A ±J spin glass on the square lattice, repeating every 20 sites

The infinite square lattice consists of the integer points (x, y), with metric R² = x² + y². Spins σ = ±1 have H = −Σ J σσ′, with bonds on the pairs at R² = 1. The couplings have periods (5,0) and (0,4). Counting x from 0 along each row, the rows y = 0 to 3 of a cell are abcde, fghij, klmno, pqrst. Two letters name a bond, which may cross into the next cell. Unless listed, J = 1.

Sample 1: J = −1 on ae, bc, fg, gl, ij, ko, lq, no, ns.
Sample 2: J = −1 on bc, di, et, hm, ij, lq, ot.
Sample 3: J = −1 on bq, cd, ch, di, et, fj, hm, ko, lq, mr, no, pt, rs.
Sample 4: J = −1 on af, bg, cd, ds, et, fj, ij, pq, rs.

Bound each sample's ground-state energy per cell, E₀, over all configurations of the infinite lattice.

Per cell, E = −S + 2W, where S is the sum of the strengths |J|, and W is that sum over the broken (positive) terms. A loop with a negative product of J is frustrated: it must break a bond. If such loops are weighted so that those through each term add to at most its strength, their total weight is at most W. Those tried here repeat no letter, and loops must close in the infinite lattice.

Sample 1 has S = 40. Its shortest candidates have 4 terms (abgf, aejf, aetp, bchg, bcrq, deji, fjok, ghml, klqp, kotp, lmrq, mnsr), and the best weights give W ≥ 8.
The certificate puts weight 1 on abgf, aetp, bcrq, deji, fjok, ghml, klqp, mnsr. So E₀ ≥ −40 + 2·8 = −24.
Setting σ = −1 only on c, d, e, g, h, i, n, p, q, and reversing all spins with each step of (0,4), breaks bg, ej, hm, ko, kp, mn, pt, qr, so W = 8 and E₀ = −24. A ground state can break terms with spare strength only at zero density, and here these are cd, ch, ds, hi, in, no, ot, st.

Sample 2 has S = 40. Its shortest candidates have 4 terms (aetp, bchg, bcrq, cdih, dets, ghml, hinm, ijon, klqp, kotp, lmrq, nots), and the best weights give W ≥ 6.
The certificate puts weight 1 on aetp, bcrq, cdih, ghml, ijon, klqp. So E₀ ≥ −40 + 2·6 = −28.
Setting σ = −1 only on i, m, n, p, q, r, s, t, and reversing all spins with each step of (0,4), breaks bc, et, hi, kp, lm, no, so W = 6 and E₀ = −28. Strength is spare on ab, af, bg, de, ds, ej, fg, fj, fk, ko, mn, mr, ns, ot, rs, st.

Sample 3 has S = 40. Its shortest candidates have 4 terms (abqp, aejf, bchg, bcrq, cdih, deji, dets, ghml, hinm, ijon, klqp, nots), and the best weights give W ≥ 7.
The certificate puts weight 1 on aejf, bcrq, cdih, dets, ghml, ijon, klqp. So E₀ ≥ −40 + 2·7 = −26.
Setting σ = +1 only on c, i, j, o, q, r, t breaks bc, ej, hi, hm, in, pq, st, so W = 7 and E₀ = −26. Strength is spare on ab, ap, bg, fg, fk, ko, mn, mr, ns, ot, pt, rs.

Sample 4 has S = 40. Its shortest candidates have 4 terms (abqp, aetp, bchg, cdih, cdsr, deji, fjok, ijon, klqp, mnsr), and the best weights give W ≥ 6.
The certificate puts weight 1 on aetp, bchg, cdsr, deji, fjok, klqp. So E₀ ≥ −40 + 2·6 = −28.
Setting σ = +1 only on a, b, c, and reversing all spins with each step of (0,4), breaks ae, ch, fj, ij, pq, rs, so W = 6 and E₀ = −28. Strength is spare on ab, af, bq, fg, gl, hi, hm, in, lm, mn, mr, no, ns, ot, qr, st.

All this took 0.3 s, with the cell's loops already listed.